Local-energy lower bounds in the singlet M = 0⁺ sector of charges −1, −1, +2 with masses 1, 1, 8 in a plane

Particles 1, 2 and 3 have charges −1, −1, +2 and masses 1, 1, 8, and move in a continuous plane, with 1/r potentials. The first two are identical, with spin ½. With ħ = 1,
H = p₁²/2 + p₂²/2 + p₃²/16 − 2/r₁ − 2/r₂ + 1/r₁₂,
where r₁ and r₂ are measured from particle 3 and p₃ = −p₁ − p₂.
The singlet M = 0⁺ sector has angular momentum 0, even parity under reflection and symmetry in the positions of 1 and 2. Its continuum starts at E∞ = −64/9, the 1s energy of the pair (1, 3), whose reduced mass is 8/9. Bound the bottom E₁ of its spectrum from below without knowing any higher level, with gaps relative to the binding energy B = E∞ − E₁.

Bounds and the final range are rounded outwards (lower ends down, upper ends up). Gaps come from the printed numbers.

Barta's inequality. Take φ = exp(−S), which needn't be normalizable. Writing ψ = φf gives ⟨H⟩ = ∫ |φ|² Σᵢ|∇ᵢf|²/(2mᵢ) + ⟨Hφ/φ⟩, so E₁ is at least the infimum of the local energy Hφ/φ = V + Σᵢ(ΔᵢS − |∇ᵢS|²)/(2mᵢ). The poles of the potential V cancel if S's slope in each distance is exactly that pair's reduced mass times its attraction, divided by ½ (in a plane), here (8/9) × 2/0.5 and −0.5 × 1/0.5. That gives S₀ = (32/9)r₁ + (32/9)r₂ − r₁₂ and, with θᵢ the angle at particle i,
Hφ/φ = −137/9 + (32/9) cos θ₁ + (32/9) cos θ₂ − (128/81) cos θ₃.
This is least on a straight line, since a stationary triangle would need all three cosines' coefficients to share a strict sign. With particle 1, 2 or 3 in the middle it is −1361/81, −1361/81 or −529/81, so E₁ ≥ −1361/81. Dropping the repulsion and p₃² gives −16, which is better. From above, 154 Hylleraas terms give E₁ ≤ −10.5427, which sets the scale B ≈ 3.432.

Cubic corrections. Take S = S₀ + P/(ℓ² + r₁² + r₂²) with ℓ = 0.7, where the cubic P leaves those slopes unchanged wherever two particles meet. Hφ/φ is concave in P, so the best P solves a convex problem. Its terms were dropped one at a time, always the one least missed on a sample of triangles. The table admits them in the reverse order, and gives the best bound so far:
term added | E₁ ≥ | gap/B
r₁₂² | −1361/81 | 1.8
(r₁ + r₂)(r₁r₂ − r₁₂²) | −14.87 | 1.3
(r₁³ + r₂³) | −13.15 | 0.76
r₁₂³ | −13.15 | 0.76
[r₁r₂(r₁ + r₂ − r₁₂) + r₁₂(r₁² + r₂²)/2] | −12.73 | 0.64
(r₁² + r₂²) | −12.67 | 0.62
With all the terms, ℓ = 0.1 gives −13.89, ℓ = 0.3 gives −13.03 and ℓ = 2 gives −13.47.

Certificates. Clearing denominators turns Hφ/φ − E into a polynomial of degree 11, and its Bernstein coefficients are checked to be nonnegative on boxes of size and shape that cover all triangles, however large. With P's coefficients rounded, which can cost a little,
P = 0.51r₁₂² − 0.45(r₁ + r₂)(r₁r₂ − r₁₂²) proves E₁ ≥ −14.88;
P = 0.57r₁₂² − 0.66(r₁³ + r₂³) − 0.22(r₁ + r₂)(r₁r₂ − r₁₂²) proves E₁ ≥ −13.16;
P = 0.12(r₁² + r₂²) + 0.53r₁₂² − 1.3(r₁³ + r₂³) − 0.52r₁₂³ − 0.77(r₁ + r₂)(r₁r₂ − r₁₂²) + 0.99[r₁r₂(r₁ + r₂ − r₁₂) + r₁₂(r₁² + r₂²)/2] proves E₁ ≥ −12.71. On a few triangles, the local energy of S₀ compares as follows with that for the last P, whose three parts use the unrounded slopes:
r₁, r₂, r₁₂ | Hφ/φ for S₀ | S's three slopes | V | terms linear in S | quadratic term | Hφ/φ
0.2, 0.4, 0.4 | −11.6 | 3.50, 3.02, −0.183 | −12.5 | 12.8 | −11.8 | −11.5
0.2, 0.4, 0.6 | −6.5 | 3.56, 3.10, −0.0600 | −13.3 | 12.9 | −10.8 | −11.2
0.2, 1, 1.2 | −6.5 | 3.71, 2.19, 0.0196 | −11.167 | 11.335 | −9.566 | −9.398
0.4, 2, 2 | −11.5 | 3.75, 2.04, −0.0238 | −5.5 | 5.7 | −10.3 | −10.1
0.6, 0.8, 1 | −10.2 | 3.10, 2.54, 0.125 | −4.833 | 3.086 | −9.542 | −11.289
1.2, 1.6, 2 | −10.2 | 3.09, 2.41, 0.0208 | −2.417 | 1.263 | −8.716 | −9.870

What holds the cubic bound down at ℓ = 0.7. The dual optimum (uncertified) is a distribution over the triangles where Hφ/φ is least, here with r₁ ≤ r₂. Each row merges nearby triangles and shows the heaviest:
weight | r₁, r₂, r₁₂
43% | 0.431, 0.432, 0.772
32% | 0.158, 0.158, ≈ 0 (flat)
18% | infinitely large, as ≈ 0 : 1.00 : 1.00 (flat)
7% | ≈ 0, 0.315, 0.315 (flat)
< 1% | all others

Higher degrees. Take S = S₀ + P/(ℓ² + r₁² + r₂²)ⁿ, with P of degree 2n + 1 and ℓ from a coarse scan:
n | coefficients | ℓ | E₁ ≥ | gap/B | seconds
1 | 6 | 0.7 | −12.67 | 0.62 | 0.4
2 | 23 | 0.5 | −10.97 | 0.12 | 1
3 | 55 | 0.3 | −10.65 | 0.031 | 7
4 | 106 | 0.2 | −10.5825 | 0.012 | 30
So −10.5825 ≤ E₁ ≤ −10.5427. The binding energy lies between 3.4315 and 3.4714.